Bounds on ground-state correlations in the extended Hubbard model on a chain with four-rings and five sites per cell at n = 1/2

Spin-½ electrons move on an infinite one-dimensional lattice with sites A, B, C, D and E in each cell. Each cell's bonds, with the far end's cell offset in brackets, are of two types:
  α: A–B, B–C, A–B(1), C–B(1)
  β: A–D, C–E
Coordination numbers are 3 for A and C, 4 for B, and 1 for D and E.

  H = Σ_bonds [−t T_ij + V n_i n_j] + Σ_sites U d_i,

with T_ij = Σ_σ (c†_iσ c_jσ + h.c.), n_i = n_i↑ + n_i↓ and d_i = n_i↑ n_i↓. Here t = 1, V = 2 and U = 1. There are n = 1/2 electrons per site, or 5/2 per cell, and e is the ground-state energy per site. What can be proved about ⟨d(D0)⟩ and ⟨n(D0)⟩ and about other local means, in any ground state averaged over the translations and point symmetries of H? Sites are named by position, so B1 is site B of cell 1.

Bounds and proved ranges are rounded outwards (lower ends down, upper ends up). Percentages and ratios come from the printed numbers.

Averaging also over spin rotations changes none of the means bounded here. The state's expectation values (moments) have the given density, and obey four more kinds of constraint. Minimizing and maximizing a mean over all symmetric moments that do so is a semidefinite program, whose dual certifies the range.

Positivity: ⟨O†O⟩ ≥ 0 for every O on one bond, and for all linear combinations of the following. Operators are taken from windows: those of radius 0 to 4, counted in bonds, around the site D0 hold 1, 2, 4, 9 and 16 sites. The largest supplies c_i; b_i. That of radius 2 supplies S_i; {n_i, n_i²}; c_i c_i; c†_i c_j; c_i c_j; ñ_i c_j; S_i c_j; c†_i c_j c_j; S_i S_j; c†_i c_j c_k. Here a pair i, j is a bond; a triple i, j, k is any three connected sites; ñ_i = n_i − 1; b_iσ = (2n_i,−σ − 1)c_iσ; S is the spin. Adjoints and all spin components are included. Positivity is also imposed for all O on the sites A0 B0 C0, A0 B0 D0, A0 B0 B1, A0 A1 B1 and A0 B1 C1. These involve 814 moments and give e ≥ −0.6394.

Energy: a ground state lies below every trial state. Uncorrelated sites, filled at random so as to minimize just the on-site terms, have energy 0.6. A Hartree–Fock state (local spins up to 0.24, a net spin of 0.15 per site) gives e ≤ −0.5291. Matrix-product states of bond dimension 16, 40 and 100 give e ≤ −0.5520, −0.5589 and −0.5606, the last with Sᶻ = 1/2 per cell. So the moments' energy is held below −0.5606.

Stationarity: ⟨[H, O]⟩ = 0 for every number-conserving O. A search among O of low degree gave 15 independent equations with no new moments, raising the bound to −0.6366. Examples follow. We write X_ij = Σ_σ (c†_iσ c_jσ + h.c.) n_i,−σ.
O = Σ_σ c†_iσ c_jσ − h.c., with i = D0, j = A0, gives after merging equivalent terms
  −2⟨n(A0)⟩ + 2⟨n(D0)⟩ + ⟨X(A0,D0)⟩ − ⟨X(D0,A0)⟩ + 2⟨T(B0,D0)⟩ − 4⟨n(B0) T(A0,D0)⟩ = 0.
From the best trial state's unrounded means these terms are about −1.05, 1.17, 0.19, −0.11, 0.68 and −0.88, which cancel to two decimals. Without stationarity, the moments found at the lowest and highest ⟨d(D0)⟩ make it −0.41 and 0.34.
O = Σ_σ c†_iσ c_jσ − h.c., with i = B1, j = A1, gives after merging equivalent terms
  −2⟨n(A1)⟩ + 2⟨n(B1)⟩ + ⟨X(A1,B1)⟩ − ⟨X(B1,A1)⟩ − ⟨T(A1,C1)⟩ + ⟨T(B1,D1)⟩ + ⟨T(B1,B2)⟩ − ⟨T(A0,A1)⟩ − ⟨T(C0,A1)⟩ + 2⟨n(A1) T(B1,C1)⟩ − 2⟨n(D1) T(A1,B1)⟩ − 2⟨n(B1) T(A1,B2)⟩ + 2⟨n(A0) T(A1,B1)⟩ + 2⟨n(C0) T(A1,B1)⟩ = 0.
From the best trial state's unrounded means these terms are about −1.05, 0.57, 0.13, −0.06, −0.36, 0.34, 0.28, −0.21, −0.21, 0.36, −0.35, −0.18, 0.37 and 0.37, which cancel to two decimals. Without stationarity, the moments found at the lowest and highest ⟨d(D0)⟩ make it 0.15 and −0.09.

Stability: the state is a ground state of H − μN for some chemical potential μ, so ⟨O†[H − μN, O]⟩ ≥ 0. This is imposed for linear combinations of one-site operators from the window of radius 2. Since μ is unknown, they have to conserve N. For Hermitian O it is the sum rule ⟨[O, [H, O]]⟩ ≥ 0:
  O = d(D0) gives ⟨X(D0,A0)⟩ ≥ 0;
  O = n(D0) gives ⟨T(A0,D0)⟩ ≥ 0.

The table has the proved ranges as constraints are added, and then as some are weakened again.
constraints | ⟨d(D0)⟩ | ⟨n(D0)⟩ | seconds
single bonds and energy | 0.000 to 0.356 | 0.000 to 0.973 | <0.1
positivity and energy | 0.000 to 0.182 | 0.239 to 0.794 | 4
+ stationarity | 0.000 to 0.171 | 0.356 to 0.664 | 5
+ stability | 0.000 to 0.171 | 0.356 to 0.664 | 4
all four, with the mean-field ceiling −0.5291 | 0.000 to 0.211 | 0.319 to 0.698 | 5
no energy ceiling | 0.000 to 0.507 | 0.015 to 1.098 | 5
no energy ceiling and no stability | 0.000 to 0.507 | 0.007 to 1.102 | 4
For ⟨d(D0)⟩, stationarity narrows the range by 6.0%. With no ceiling it is 3.0 times as wide. For ⟨n(D0)⟩, stationarity narrows the range by 45%. With no ceiling it is 3.5 times as wide.

With all constraints, and P_ij = c†_i↑ c†_i↓ c_j↓ c_j↑ + h.c., the proved ranges are these, beside uncertified values.
mean | bonds apart | proved range | best trial state | mean field
⟨n(D0)⟩ | 0 | 0.356 to 0.664 | 0.585 | 0.591
⟨n(B0)⟩ | 0 | 0.176 to 0.710 | 0.283 | 0.208
⟨n(A0)⟩ | 0 | 0.362 to 0.696 | 0.524 | 0.555
⟨d(D0)⟩ | 0 | 0.000 to 0.171 | 0.022 | 0.028
⟨d(B0)⟩ | 0 | 0.000 to 0.215 | 0.022 | 0.011
⟨d(A0)⟩ | 0 | 0.011 to 0.173 | 0.069 | 0.058
⟨T(A0,B0)⟩ | 1 | 0.372 to 0.749 | 0.481 | 0.443
⟨T(A0,D0)⟩ | 1 | 0.493 to 1.131 | 1.020 | 1.100
⟨S(A0)·S(B0)⟩ | 1 | −0.084 to 0.008 | −0.024 | −0.020
⟨S(A0)·S(D0)⟩ | 1 | −0.102 to 0.009 | −0.045 | −0.062
⟨S(B0)·S(B1)⟩ | 2 | −0.325 to 0.098 | −0.011 | −0.005
⟨n(A0) n(B0)⟩ | 1 | 0.021 to 0.135 | 0.080 | 0.091
⟨n(A0) n(D0)⟩ | 1 | 0.014 to 0.146 | 0.079 | 0.104
⟨n(B0) n(B1)⟩ | 2 | 0.000 to 0.917 | 0.080 | 0.035
⟨n(B0) n(D0)⟩ | 2 | 0.025 to 0.560 | 0.176 | 0.110
⟨P(A0,D0)⟩ | 1 | −0.099 to 0.204 | 0.074 | 0.078

The sign of the spin correlation is left open for ⟨S(A0)·S(B0)⟩, ⟨S(A0)·S(D0)⟩ and ⟨S(B0)·S(B1)⟩. The ranges exclude none of the mean-field values. The energy itself is known to 6.5% of the 1.1606 gained over the uncorrelated sites: −0.6366 ≤ e ≤ −0.5606.